Building the Kantorovich potential of three electrons on 8 sites of a square lattice

A finite lattice model has three electrons, at most one per site. The sites are A (1,0), B (2,0), C (1,1), D (2,1), E (1,2), F (0,3), G (1,3), H (2,3):

    A B
    C D
    E
  F G H

The gate-screened pair energy 100(1/r − 1/√(r² + 16)) is rounded to w = 76, 47, 28, 23, 15, 13, 12, 9 at squared distances r² = 1, 2, 4, 5, 8, 9, 10, 13. The mean occupations are ρ = A 0.95, B 0.65, C 0.6, D 0.35, E 0.15, F 0.1, G 0.1, H 0.1. A plan is a mixture of configurations (lists of occupied sites) with these means, and V is the least mean repulsion of any plan. No quantum state with these occupations has less.

The pair energies are
   B  C  D  E  F  G  H
A 76 76 47 28 12 13 12
B    47 76 23  9 12 13
C       76 76 23 28 23
D          47 15 23 28
E             47 76 47
F                76 28
G                   76

Given any potential u on the sites, call a configuration's repulsion minus its sum of u its net energy. If c is the lowest of the 56 net energies, averaging gives V ≥ c + Σ u_i ρ_i. Start from the potential of ρ less the one unit of charge nearest the site (its own first), rounded: u = A 116, B 107, C 118, D 104, E 60, F 24, G 30, H 29. The lowest is BCH, with c = 83 − 107 − 118 − 29 = −171, so V ≥ −171 + 304.25 = 133.25.

If every lowest configuration has at most k electrons in a set S, but ρ(S) > k, raising u on S by δ gains δ(ρ(S) − k), until a fuller configuration ties. Each step scans many sets for an S with a large gain. It lists the configurations that are lowest, then one that ties with them soonest and its present net energy.
1. S = ABCD has ρ = 2.55 but gets 2 from BCH. ABC has 3 there, at 199 − 116 − 107 − 118 = −142, so δ = 29. Now u = (145, 136, 147, 133, 60, 24, 30, 29), c = −229, V ≥ 149.2.
2. S = E has ρ = 0.15 but gets none from ABC, BCH. ADE has 1 there, at 122 − 145 − 133 − 60 = −216, so δ = 13. Now u = (145, 136, 147, 133, 73, 24, 30, 29), c = −229, V ≥ 151.15.
3. S = AGH has ρ = 1.15 but gets 1 from ABC, ADE, BCH. ADG has 2 there, at 83 − 145 − 133 − 30 = −225, so δ = 4. Now u = (149, 136, 147, 133, 73, 24, 34, 33), c = −233, V ≥ 151.75.
4. S = AH has ρ = 1.05 but gets 1 from ABC, ADE, ADG, BCH. ADH has 2 there, at 87 − 149 − 133 − 33 = −228, so δ = 5. Now u = (154, 136, 147, 133, 73, 24, 34, 38), c = −238, V ≥ 152.
5. S = F has ρ = 0.1 but gets none from ABC, ADE, ADG, ADH, BCH. ADF has 1 there, at 74 − 154 − 133 − 24 = −237, so δ = 1. Now u = (154, 136, 147, 133, 73, 25, 34, 38), c = −238, V ≥ 152.1.
6. S = ABEFGH has ρ = 2.05 but gets 2 from ABC, ADE, ADF, ADG, ADH, BCH. ABE has 3 there, at 127 − 154 − 136 − 73 = −236, so δ = 2. Now u = (156, 138, 147, 133, 75, 27, 36, 40), c = −242, V ≥ 152.2.

The lowest configurations can now be mixed into ρ, and such a plan attains the bound:
probability | configuration | repulsion | sum of u
0.55 | ABC | 76 + 76 + 47 = 199 | 441
0.1 | ADE | 47 + 28 + 47 = 122 | 364
0.1 | ADF | 47 + 12 + 15 = 74 | 316
0.1 | ADG | 47 + 13 + 23 = 83 | 325
0.05 | ABE | 76 + 28 + 23 = 127 | 369
0.05 | ADH | 47 + 12 + 28 = 87 | 329
0.05 | BCH | 47 + 13 + 23 = 83 | 325
Hence V = 0.55·199 + 0.1·122 + 0.1·74 + 0.1·83 + 0.05·127 + 0.05·87 + 0.05·83 = 152.2, which is 37.62 below the mean field, Σ_{i<j} w_ij ρ_i ρ_j ≈ 189.82. Relative to that 37.62, the gap was 50% initially, 8.0% after step 1, 1.2% after step 3 and 0.27% after step 5.